The total spin of the ground state of a Heisenberg magnet on a graph of eight sites and eight bonds

Site i has spin sᵢ and spin vector Sᵢ (ħ = 1). How large can the total spin of a ground state be, and how much does a larger spin cost?
  (a) H = S₁·S₂ + S₂·S₃ + S₃·S₄ + S₄·S₅ + S₅·S₆ + S₅·S₇ + S₆·S₈ + S₇·S₈, with all spins 1
  (b) H = 2S₁·S₂ + S₂·S₃ + 3S₃·S₄ + 3S₄·S₅ + 3S₅·S₆ + 3S₅·S₇ + 3S₆·S₈ + 3S₇·S₈, with all spins 1/2

Bounds are rounded outwards (lower ones down, upper ones up). Percentages come from the rounded numbers as printed.

(a) First take the state with
  S₂ + S₄ (spin 2) and S₁ + S₃ (spin 2) coupled to spin 0, with scalar product −6
  S₅ + S₈ (spin 2) and S₆ + S₇ (spin 2) coupled to spin 0, with scalar product −6
In a group of sites at its largest spin p, Sᵢ acts as sᵢ/p times the group's spin, and an inner bond gives sᵢsⱼ. A bond between separate factors of the state gives ⟨Sᵢᶻ⟩⟨Sⱼᶻ⟩. This gives ⟨H⟩ = −3/2 − 3/2 − 3/2 − 3/2 − 3/2 − 3/2 − 3/2 = −21/2 = −10.5.

If the spins of two groups of sites add up to p ≥ q, the scalar product of their spin vectors is at least −q(p + 1). Two groups of sites whose spins add up to p and q have, at total spin S, a scalar product of at least [S(S+1) − p(p+1) − q(q+1)]/2. When a block's field μ equals one of its allowed values of S, S(S+1)/2 − μS is least there. A multiplet of spin 3 or more has a member with Σᵢ Sᵢᶻ ≥ 3. On it, write H as the sum of the left sides in
  (2/3)[S₁·S₂ − (S₁ + S₂)ᶻ] ≥ (2/3)[(2 − 2·2)/2 − 1] = −4/3
  (1/3)[S₃·S₄ − 2(S₃ + S₄)ᶻ] ≥ (1/3)[(6 − 2·2)/2 − 4] = −1
  (2/3)[S₄·S₅ − (S₄ + S₅)ᶻ] ≥ −4/3
  (1/3)[S₂·(S₁ + S₃) − 2(S₁ + S₂ + S₃)ᶻ] ≥ (1/3)[(6 − 2 − 6)/2 − 4] = −5/3
  (2/3)S₃·(S₂ + S₄) ≥ −(2/3)·1·3 = −2
  (1/3)S₅·(S₄ + S₆ + S₇) ≥ −(1/3)·1·4 = −4/3
  (1/3)[S₈·(S₆ + S₇) − 2(S₆ + S₇ + S₈)ᶻ] ≥ −5/3
  (2/3)[(S₅ + S₈)·(S₆ + S₇) − (S₅ + S₆ + S₇ + S₈)ᶻ] ≥ (2/3)[(2 − 2·6)/2 − 1] = −4
  (4/3)Σᵢ Sᵢᶻ ≥ 4
The shared terms add up: 2/3 + 1/3 = 1 for S₁·S₂, S₄·S₅; −2/3 − (1/3)·2 + 4/3 = 0 for S₁ᶻ, S₂ᶻ; 1/3 + 2/3 = 1 for S₃·S₄, S₂·S₃, S₅·S₆, S₅·S₇, S₆·S₈, S₇·S₈; −(1/3)·2 − (1/3)·2 + 4/3 = 0 for S₃ᶻ; −(1/3)·2 − 2/3 + 4/3 = 0 for S₄ᶻ, S₈ᶻ, S₆ᶻ, S₇ᶻ; −2/3 − 2/3 + 4/3 = 0 for S₅ᶻ. So its energy is at least −31/3 ≥ −10.3334.

Every ground state therefore has spin at most 2, and reaching spin 3 costs at least −31/3 + 21/2 = 1/6 ≥ 0.1666. Numerically (uncertified) the two energies are −11.282 and −8.326, so that is 5.6% of the true cost.

(b) First take 3a + 3b − c, where a = (1,2)(3,4)(5,6)(7,8), b = (1,2)(3,4)(5,7)(6,8), c = (1,2)(3,6)(4,5)(7,8) are products of singlets (↑↓ − ↓↑)/√2. Between two of them, Sᵢ·Sⱼ is −3/4 or 3/4 times the overlap if their bonds link i to j in an odd or even number of steps, and otherwise 0. So
  ⟨a|H|a⟩ = (3/4)(−2 − 3 − 3 − 3) = −33/4
  ⟨a|b⟩ = 1/2, ⟨a|H|b⟩ = (3/8)(−2 − 3 − 3 − 3 − 3 − 3) = −51/8
  ⟨a|c⟩ = −1/2, ⟨a|H|c⟩ = (−3/8)(−2 − 3 − 3 − 3 − 3) = 21/4
  ⟨b|H|b⟩ = (3/4)(−2 − 3 − 3 − 3) = −33/4
  ⟨b|c⟩ = −1/4, ⟨b|H|c⟩ = (−3/16)(−2 − 3 − 3 − 3 − 3 − 3 − 3) = 15/4
  ⟨c|H|c⟩ = (3/4)(−2 − 3 − 3) = −6
and ⟨H⟩ = [9·(−33/4) + 18·(−51/8) − 6·(21/4) + 9·(−33/4) − 6·(15/4) − 6]/[9 + 18·(1/2) − 6·(−1/2) + 9 − 6·(−1/4) + 1] = −1293/130 ≤ −9.9461.

A multiplet of spin 1 or more has a member with Σᵢ Sᵢᶻ ≥ 1. On it, write H as the sum of the left sides in
  (4/3)[S₁·S₂ − (S₁ + S₂)ᶻ] ≥ (4/3)[(2 − 2·(3/4))/2 − 1] = −1
  (4/3)[S₃·S₄ − (S₃ + S₄)ᶻ] ≥ −1
  (2/3)S₂·(S₁ + S₃) ≥ −(2/3)·(1/2)·2 = −2/3
  (1/3)S₃·(S₂ + S₄) ≥ −(1/3)·(1/2)·2 = −1/3
  (4/3)S₄·(S₃ + S₅) ≥ −(4/3)·(1/2)·2 = −4/3
  (5/3)S₅·(S₄ + S₆ + S₇) ≥ −(5/3)·(1/2)·(5/2) = −25/12
  (5/3)S₈·(S₆ + S₇) ≥ −(5/3)·(1/2)·2 = −5/3
  (4/3)[(S₅ + S₈)·(S₆ + S₇) − (S₅ + S₆ + S₇ + S₈)ᶻ] ≥ (4/3)[(2 − 2·2)/2 − 1] = −8/3
  (4/3)Σᵢ Sᵢᶻ ≥ 4/3
Here 4/3 + 2/3 = 2 for S₁·S₂; −4/3 + 4/3 = 0 for S₁ᶻ, S₂ᶻ, S₃ᶻ, S₄ᶻ, S₅ᶻ, S₈ᶻ, S₆ᶻ, S₇ᶻ; 4/3 + 1/3 + 4/3 = 3 for S₃·S₄; 2/3 + 1/3 = 1 for S₂·S₃; 4/3 + 5/3 = 3 for S₄·S₅; 5/3 + 4/3 = 3 for S₅·S₆, S₅·S₇, S₆·S₈, S₇·S₈. So its energy is at least −113/12 ≥ −9.4167.

Every ground state therefore has spin 0, and reaching spin 1 costs at least −113/12 + 1293/130 = 413/780 ≥ 0.5294. Numerically the two energies are −10.097 and −8.288, so that is 29% of the true cost.